Forces and potentials from energy bounds for ¹Σ⁺ and ³Π in two electrons on charges 5/2 and 3/4 at R = 0.8 bohr

Two electrons move in the continuum around fixed point charges: X(1) and X(2) are a distance R apart, where R = 0.8. In atomic units Ĥ = h₁ + h₂ + 1/r₁₂, with h = −∇²/2 − (5/2)/r_X(1) − (3/4)/r_X(2). Energies omit the Coulomb energy among the centres, (15/8)/0.8 ≈ 2.344. The point group is C∞v, of whose rotations about the z axis only multiples of 45° are used to sort the states. In each of the sectors ¹Σ⁺ (totally symmetric) and ³Π (transforming like x), the levels are E₀ ≤ E₁ ≤ …, with each multiplet counted once. What does an enclosure of E₀ prove about the exact state?

Bounds are rounded outwards (lower ones and ρ down, upper ones up), and the factor 2λ + 2c − s is rounded up. Relative widths come from the printed numbers.

Certified lower bounds on the levels of h include −4.056 (1σ), −1.466 (2σ), −1.247 (1π), −1.145 (3σ), −0.591 (2π) and −0.566 (3π). Their sums bound the levels of Ĥ, as the repulsion is positive. Bazley's projection, 1/r₁₂ ≥ (Q r₁₂ Q)⁻¹ with Q spanned by the pairs of 43 orbitals, restores part of it:

sector | some low configurations without repulsion | Bazley's E₀ ≥ | Bazley's E₁ ≥
¹Σ⁺ | (1σ)² −8.112, 1σ 2σ −5.522, 1σ 3σ −5.201 | −6.715 | −4.766
³Π | 1σ 1π −5.303, 1σ 2π −4.647, 1σ 3π −4.622 | −4.710 | −4.345

A normalized ψ of K correlated Gaussians has λ = ⟨Ĥ⟩ and r = (Ĥ − λ)ψ. Even with half its kinetic energy, h is certified to stay above −7.3. So with T the electrons' kinetic energy and any s > 0, Ĥ + c ≥ (T + s)/2 for c = 14.6 + s/2. Given ρ ≤ E₁ and μ ≥ ⟨r|(Ĥ + c)⁻¹|r⟩, the weighted Temple inequality bounds λ − E₀ by ε = μ(ρ + c)/(ρ − λ). Where Bazley's bound on E₀ is closer, ε is the distance to that. The part χ of ψ orthogonal to the exact state lies above ρ and has ⟨χ|Ĥ − E₀|χ⟩ ≤ ε, so ‖χ‖² ≤ b = ε/(ρ − λ) and ⟨χ|T|χ⟩ ≤ τ = 2ε + (2λ + 2c − s)b. By hydrogen's inequality ⟨χ|1/r|χ⟩ ≤ ‖χ‖‖∇χ‖, its 1/r₁₂ is at most √(bτ), and its Σ1/r over both electrons twice that. For an operator A ≥ 0, √⟨A⟩ obeys the triangle inequality, so the exact mean lies between the two values (√⟨ψ|A|ψ⟩ ± √⟨χ|A|χ⟩)², once the larger is divided by 1 − b. Each step is rounded outwards, with μ covering the rounding of λ, and each ± has one more unit in its last digit for the rounding of the root before it.

¹Σ⁺ has ρ = −4.766, s = 5 and c = 17.1. Some smaller bases give:

K | λ | μ | ε | b | τ | √(T in ψ) ± √τ | exact T
32 | −6.64739 | 0.000520 | 0.00341 | 0.00182 | 0.0358 | 2.290 ± 0.191 | [4.4, 6.2]
64 | −6.647597 | 3.83×10⁻⁵ | 0.000252 | 0.000134 | 0.00264 | 2.2905 ± 0.0515 | [5.01, 5.49]
128 | −6.6476104 | 2.69×10⁻⁶ | 0.0000177 | 9.41×10⁻⁶ | 0.000186 | 2.2905 ± 0.0138 | [5.18, 5.31]

At K = 256 (39 s), λ = −6.64761132 and μ = 4.37×10⁻⁷. Rounding up, ε = 0.00000287, b = 0.00000287/1.88161132 = 1.53×10⁻⁶, τ = 2·0.00000287 + 15.91·1.53×10⁻⁶ = 3.01×10⁻⁵ and √(bτ) = 6.79×10⁻⁶.

A | mean in ψ | its root ± √(bound in χ) | exact mean | relative width
T | 5.246508 | 2.29053 ± 0.00550 | [5.221, 5.272] | 0.97%
1/r₁₂ | 1.329665 | 1.15311 ± 0.00262 | [1.323, 1.336] | 0.98%
Σ1/r_X(1) | 4.519655 | 2.12595 ± 0.00370 | [4.503, 4.536] | 0.73%
Σ1/r_X(2) | 2.566197 | 1.60194 ± 0.00370 | [2.554, 2.579] | 0.97%

³Π has ρ = −4.345, s = 5 and c = 17.1 (its Gaussians also reach ³Φ, which Bazley's bound puts above −4.336). Some smaller bases give:

K | λ | μ | ε | b | τ | √(T in ψ) ± √τ | exact T
32 | −4.7049 | 0.000397 | 0.0051 | 0.0142 | 0.292 | 1.965 ± 0.542 | [2.0, 6.4]
64 | −4.70506 | 5.91×10⁻⁵ | 0.00210 | 0.00584 | 0.120 | 1.965 ± 0.348 | [2.6, 5.4]
128 | −4.705085 | 1.22×10⁻⁵ | 0.000433 | 0.00121 | 0.0249 | 1.965 ± 0.159 | [3.2, 4.6]

At K = 256 (57 s), λ = −4.705089 and μ = 3.73×10⁻⁶. Rounding up, ε = 0.000133, b = 0.000133/0.360089 = 0.000370, τ = 2·0.000133 + 19.79·0.000370 = 0.00759 and √(bτ) = 0.00168.

A | mean in ψ | its root ± √(bound in χ) | exact mean | relative width
T | 3.86181 | 1.9651 ± 0.0873 | [3.52, 4.22] | 18%
1/r₁₂ | 0.52828 | 0.7268 ± 0.0411 | [0.47, 0.59] | 23%
Σ1/r_X(1) | 3.08209 | 1.7556 ± 0.0581 | [2.88, 3.30] | 14%
Σ1/r_X(2) | 1.85327 | 1.3613 ± 0.0581 | [1.69, 2.02] | 18%

The total energy E is E₀ ∈ [λ − ε, λ] plus the centres' own [2.3437, 2.3438]. The virial theorem gives the force on a uniform stretch, −R dE/dR = E + ⟨T⟩:

state | E | E + ⟨T⟩ | dE/dR | the frame tends to
¹Σ⁺ | [−4.3040, −4.3038] | [0.9170, 0.9682] | [−1.211, −1.146] | expand
³Π | [−2.3616, −2.3612] | [1.1584, 1.8588] | [−2.33, −1.44] | expand

The exact means are ordered as follows.
T: ³Π < ¹Σ⁺
1/r₁₂: ³Π < ¹Σ⁺
Σ1/r_X(1): ³Π < ¹Σ⁺
Σ1/r_X(2): ³Π < ¹Σ⁺